Weighted clusters for the spin-1 bilinear-biquadratic model on the stacked kagome lattice, J = (1, 1), b = −1

Spins 1 sit on the infinite stacked kagome lattice (identical layers directly above each other). Its 3D cell has three sites (A1 to A3), and A2(0,1,0) is A2 shifted by (0,1,0) cells. Each cell's nine bonds form two symmetry classes:
class 1, J₁ = 1: A1–A2, A1–A2(0,1,0), A1–A3, A1–A3(−1,1,0), A2–A3, A2–A3(−1,0,0) (in a layer, making sheets)
class 2, J₂ = 1: A1–A1(0,0,1), A2–A2(0,0,1), A3–A3(0,0,1) (between layers, making chains)
H = Σ J [Sᵢ·Sⱼ + b (Sᵢ·Sⱼ)²] counts each bond once, with b = −1 and ħ = 1. Bound the ground-state energy per site, e.

Bounds are rounded outwards (lower ones down, upper ones up). Gaps and percentages come from the printed numbers.

Let c₁, c₂ be the means of ⟨S·S⟩ over each class and q₁, q₂ those of ⟨(S·S)²⟩ over each class. Then e = 2c₁ + c₂ − 2q₁ − q₂. One bond has S·S = −2, −1, 1 at total spin 0, 1, 2, with levels −6, −2, 0. Term by term, e ≥ −3 × 6 = −18.0000.

Any state bounds e from above. These repeat a unit along the given cell vectors, perhaps with commuting or disjoint gates on top, so that interval arithmetic can evaluate them on the infinite lattice.
optimized unit | repeated by | e ≤
six unentangled spins | (1,0,0) (0,1,0) (0,0,2) | −7.2 + 10⁻⁶
two 9-site clusters | (1,0,2) (1,−1,−2) (0,1,−2) | −7.6820
two 9-site clusters joined by six 3-site gates | (1,0,2) (1,−1,−2) (0,1,−2) | −7.8714

For Anderson's cluster bound, spread one cell's total couplings, 6 for c₁, 3 for c₂, −6 for q₁ and −3 for q₂, over the matching terms in a cluster, to make an operator W. Averaged over its symmetry copies, ⟨W⟩ = 3e in the ground state, so e ≥ λ/3 for its lowest eigenvalue λ. The weights can be tuned, and other terms added with weights that cancel over equivalent places, since neither changes that average. These are six of 30 clusters tried with tuned weights, each the best trade-off of bound and simplicity in its size range, except III, picked as a weaker contrast:
I, a class-2 bond with two of its ten neighbours: A1, A1(0,0,1), A2, A3
II, a class-1 triangle with two of its twelve neighbours: A1, A2, A3, A2(0,0,1), A2(0,0,−1)
III, a square with two of its 14 neighbours: A1, A2, A2(0,0,1), A1(0,0,1), A3, A3(0,0,1)
IV, A1 with its six neighbours: A1, A1(0,0,1), A1(0,0,−1), A2, A3, A2(0,1,0), A3(−1,1,0)
V, A1 with its six neighbours and one further site: A1, A2, A3, A2(0,1,0), A3(−1,1,0), A1(0,0,1), A1(0,0,−1), A2(−1,1,0)
VI, A1 with its six neighbours and three further sites: A1, A2, A3, A2(0,1,0), A3(−1,1,0), A1(0,0,1), A1(0,0,−1), A2(−1,1,0), A2(0,0,1), A2(0,0,−1)

The table has certified lower bounds on e, with the number of free weights in brackets. The gap is from a row's best bound to the best trial state's energy, relative to 3.8714, that state's depth below the infinite-temperature energy −4.
cluster | sites | bonds by class | equal weights | tuned weights | added pair terms | added four-site terms | gap | seconds
I | 4 | 3+1 | −11.9327 | −10.2899 (2) | none free | none free | 62% | 0.1
II | 5 | 3+2 | −10.3584 | −9.3931 (2) | none free | none free | 39% | 0.3
III | 6 | 6+3 | −10.2302 | none free | none free | none free | 61% | 0.1
IV | 7 | 6+2 | −10.2538 | −8.7252 (2) | none free | none free | 22% | 0.7
V | 8 | 7+2 | −10.2917 | −8.7251 (12) | −8.7204 (26) | −8.7165 (74) | 22% | 10
VI | 10 | 9+4 | −10.1629 | −8.7031 (16) | −8.6578 (38) | not run | 20% | 58
On VI, tuned weights close 64% of the gap from −10.1629 and added pair terms 2.0%. The 5 sites of II beat the 6 of III by 0.8371.

Number the sites of IV from 1 to 7. Each row's terms share its weight evenly.
for | terms | equal weight | mean in a ground state of that W | tuned weight
c₁ | 1–4, 1–5, 1–6, 1–7 | 4 | −0.024 | 3.41
c₁ | 4–5, 6–7 | 2 | −1.949 | 2.59
c₂ | 1–2, 1–3 | 3 | −1.351 | 3
q₁ | 1–4, 1–5, 1–6, 1–7 | −4 | 1.538 | −6.68
q₁ | 4–5, 6–7 | −2 | 3.949 | 0.68
q₂ | 1–2, 1–3 | −3 | 2.888 | −3
Equal weights let q₁ be 1.538 on 1–4 but 3.949 on the equivalent 4–5. Tuning gives these two terms the weights −1.7 and 0.34, and both means become 2.004 in a mixture of the tuned W's lowest states. For total Sᶻ = 2, 3, 4, 5, 6, W's lowest levels are −26.1774, −26.1774, −26.1774, −26.1452, −7.5819, and no other sector goes below the least of them. With these rounded weights, interval Cholesky factorization proves W ≥ −26.1774, so e ≥ −8.7258. The table's −8.7252 comes from a separate certificate, with the weights tuned to seven decimals.

The best lower bound is the table's entry for VI with added pair terms, whose certificate isn't printed. So −8.6578 ≤ e ≤ −7.8714, which is 0.6714 to 1.4578 below the unentangled state's −7.2. Diagonalizing 12 sites with periods (1,0,1) (1,−1,−1) (0,1,−2) gives an uncertified −8.3672.
uncertified mean | optimum of cluster VI | best trial state | difference × coefficient in e
c₁ | −0.5371 | −0.5056 | 0.0630
c₂ | −1.1067 | −0.9599 | 0.1468
q₁ | 1.9893 | 1.8493 | 0.2800
q₂ | 2.4982 | 2.2018 | 0.2964
The last column adds up to 0.7862, which differs from cluster VI's gap of 0.7864 owing to rounding.

Retuning cluster V, without added terms, at other values of b gives these bounds, beside its uncertified means:
b | e ≥ | c₁ | c₂ | q₁ | q₂
−1.75 | −13.6791 | −0.50 | −0.98 | 2.11 | 2.46
−1.5 | −12.0127 | −0.51 | −1.03 | 2.09 | 2.47
−1.25 | −10.3599 | −0.53 | −1.09 | 2.05 | 2.48
−0.75 | −7.1154 | −0.57 | −1.22 | 1.90 | 2.54
−0.5 | −5.5500 | −0.58 | −1.29 | 1.82 | 2.54
0 | −2.5749 | −0.63 | −1.32 | 1.62 | 2.39
Used as a trial state at another b, the original ground state has energy e + (2q₁ + q₂)(b + 1), which can't be below that row's bound. Since e ≤ −7.8714, b = 0 gives 2q₁ + q₂ ≥ (−2.5749 + 7.8714)/1 ≥ 5.296 and b = −1.75 gives 2q₁ + q₂ ≤ (−13.6791 + 7.8714)/(−0.75) ≤ 7.744.